Weighted clusters for the mixed-spin (1/2, 1) Heisenberg model on a planar tiling (3³; 3⁶; 3⁸), J = (0.5, 1, 0.8)

Spins 1/2 (A and C sites) and 1 (B sites) sit on an infinite planar tiling with the polygons (3³; 3⁶; 3⁸) around its vertices. Its 2D cell has six sites (A1 to A3, B, C1, C2), and A2(1,−1) is A2 shifted by (1,−1) cells. Each cell's 18 bonds form three symmetry classes:
class 1, J₁ = 0.5: A1–A2, A1–A2(1,−1), A1–A3, A1–A3(0,−1), A2–A3, A2–A3(−1,0) (making a connected net)
class 2, J₂ = 1: A1–C1(0,−1), A1–C2, A2–C1(−1,0), A2–C2, A3–C1, A3–C2 (making a connected net)
class 3, J₃ = 0.8: A1–B, A1–B(1,0), A2–B, A2–B(0,1), A3–B(1,0), A3–B(0,1) (making a connected net)
H = Σ J Sᵢ·Sⱼ counts each bond once, with ħ = 1. Bound the ground-state energy per site, e.

Bounds are rounded outwards (lower ones down, upper ones up). Gaps and percentages come from the printed numbers.

Let c₁, c₂, c₃ be the means of ⟨S·S⟩ over each class. Then e = 0.5 c₁ + c₂ + 0.8 c₃. Adding angular momenta shows 2c₂ + 2c₃ ≥ −2 on a four-arm star (A1, C2, C1(0,−1), B, B(1,0)), c₁ + 2c₂ ≥ −3/4 on a triangle (A1, A2, C2) and 2c₁ + 3c₃ ≥ −2 on a braced square (A1, B, A2, A3(0,−1)). Multiplying by 8/35, 19/70 and 4/35 and summing gives e ≥ −0.8893.

Any state bounds e from above. These repeat a unit along the given cell vectors, perhaps with commuting or disjoint gates on top, so that interval arithmetic can evaluate them on the infinite lattice.
optimized unit | repeated by | e ≤
six unentangled spins | (1,0) (0,1) | −0.525 + 10⁻⁶
six spins with 18 commuting gates exp(−iθSᶻSᶻ), one a bond, in local axes | (1,0) (0,1) | −0.6797
one 12-site cluster | (1,0) (1,−2) | −0.6539
one 12-site cluster joined by three 4-site gates | (1,0) (1,−2) | −0.7012

For Anderson's cluster bound, spread one cell's total couplings, 3 for c₁, 6 for c₂ and 4.8 for c₃, over the matching terms in a cluster, to make an operator W. Averaged over its symmetry copies, ⟨W⟩ = 6e in the ground state, so e ≥ λ/6 for its lowest eigenvalue λ. The weights can be tuned, and other terms added with weights that cancel over equivalent places, since neither changes that average. These are six of 49 clusters tried with tuned weights, each the best trade-off of bound and simplicity in its size range, except VI, picked as a weaker contrast:
I, a class-3 bond with four of its ten neighbours: A1, B, A2, A3(0,−1), C2, C1(0,−1)
II, a class-3 bond with five of its ten neighbours: A1, B, B(1,0), A2, A3(0,−1), C2, C1(0,−1)
III, A1 with its eight neighbours: A1, C2, C1(0,−1), B, B(1,0), A2, A3, A3(0,−1), A2(1,−1)
IV, A1 with its eight neighbours and two further sites: A1, C2, C1(0,−1), B, B(1,0), A2, A3, A3(0,−1), A2(1,−1), B(0,1), B(1,−1)
V, A1 with its eight neighbours and four further sites: A1, C2, C1(0,−1), B, B(1,0), A2, A3, A3(0,−1), A2(1,−1), B(0,1), B(1,−1), A1(1,0), A1(−1,0)
VI, B with its six neighbours and six further sites: B, A1, A2, A1(−1,0), A2(0,−1), A3(−1,0), A3(0,−1), C2, C1(−1,0), C1(0,−1), C2(−1,0), C2(0,−1), C1(−1,−1)

The table has certified lower bounds on e, with the number of free weights in brackets. The gap is from a row's best bound to the best trial state's energy, relative to that energy's magnitude, 0.7012.
cluster | sites | bonds by class | equal weights | tuned weights | added pair terms | added four-site terms | gap | seconds
I | 6 | 2+4+3 | −0.9004 | −0.8580 (2) | none free | −0.8580 (3) | 22% | <0.1
II | 7 | 2+4+4 | −0.8490 | −0.7643 (3) | −0.7633 (4) | −0.7630 (8) | 8.8% | 0.1
III | 9 | 6+6+6 | −0.8652 | −0.7544 (3) | none free | −0.7541 (9) | 7.5% | 0.3
IV | 11 | 6+6+10 | −0.7842 | −0.7535 (4) | −0.7477 (8) | −0.7468 (43) | 6.5% | 14
V | 13 | 6+6+12 | −0.8071 | −0.7532 (5) | −0.7471 (11) | not run | 6.5% | 16
VI | 13 | 6+12+6 | −0.7815 | none free | none free | none free | 11% | 0.3
On IV, tuned weights close 37% of the gap from −0.7842, added pair terms 7.0% and added four-site terms 1.1%. The 11 sites of IV beat the 13 of VI by 0.0347.

Number the sites of III from 1 to 9. Each row's terms share its weight evenly.
for | terms | equal weight | mean in a ground state of that W | tuned weight
c₁ | 1–6, 1–7, 1–8, 1–9 | 2 | 0.202 | 2.9
c₁ | 6–7, 8–9 | 1 | 0.115 | 0.1
c₂ | 1–2, 1–3 | 2 | −0.353 | 4.8
c₂ | 2–6, 2–7, 3–8, 3–9 | 4 | −0.356 | 1.2
c₃ | 1–4, 1–5 | 1.6 | −0.551 | 4.2
c₃ | 4–6, 4–8, 5–7, 5–9 | 3.2 | −0.843 | 0.6
Equal weights let c₃ be −0.843 on 4–6 but −0.551 on the equivalent 1–4. Tuning gives these two terms the weights 0.15 and 2.1, and both means become −0.641 in a mixture of the tuned W's lowest states. For total Sᶻ = 1/2, 3/2, 5/2, 7/2, 9/2, W's lowest levels are −4.5271, −4.5271, −4.5209, −4.4655, −4.3926, and no other sector goes below the least of them. With these rounded weights, interval Cholesky factorization proves W ≥ −4.5272, so e ≥ −0.7546. The table's −0.7544 comes from a separate certificate, with the weights tuned to seven decimals.

The best lower bound is the table's entry for IV with added four-site terms, whose certificate isn't printed. So −0.7468 ≤ e ≤ −0.7012, which is 0.1762 to 0.2218 below the unentangled state's −0.525. Diagonalizing 18 sites with periods (1,1) (1,−2) gives an uncertified −0.7252.
uncertified mean | optimum of cluster IV | best trial state | difference × coefficient in e
c₁ | 0.1842 | 0.1937 | 0.0048
c₂ | −0.3351 | −0.3495 | −0.0144
c₃ | −0.6298 | −0.5608 | 0.0552
The last column adds up to 0.0456, which is cluster IV's gap.

Retuning cluster IV, without added terms, at other values of J₃ gives these bounds, beside its uncertified means:
J₃ | e ≥ | c₁ | c₂ | c₃
0.2 | −0.3994 | 0.13 | −0.36 | −0.50
0.4 | −0.5088 | 0.17 | −0.36 | −0.58
0.6 | −0.6282 | 0.19 | −0.35 | −0.61
1 | −0.8825 | 0.20 | −0.33 | −0.65
1.2 | −1.0140 | 0.20 | −0.32 | −0.66
1.6 | −1.2821 | 0.20 | −0.30 | −0.68
Used as a trial state at another J₃, the original ground state has energy e + (c₃)(J₃ − 0.8), which can't be below that row's bound. Since e ≤ −0.7012, J₃ = 1.6 gives c₃ ≥ (−1.2821 + 0.7012)/0.8 ≥ −0.727 and J₃ = 0.2 gives c₃ ≤ (−0.3994 + 0.7012)/(−0.6) ≤ −0.503.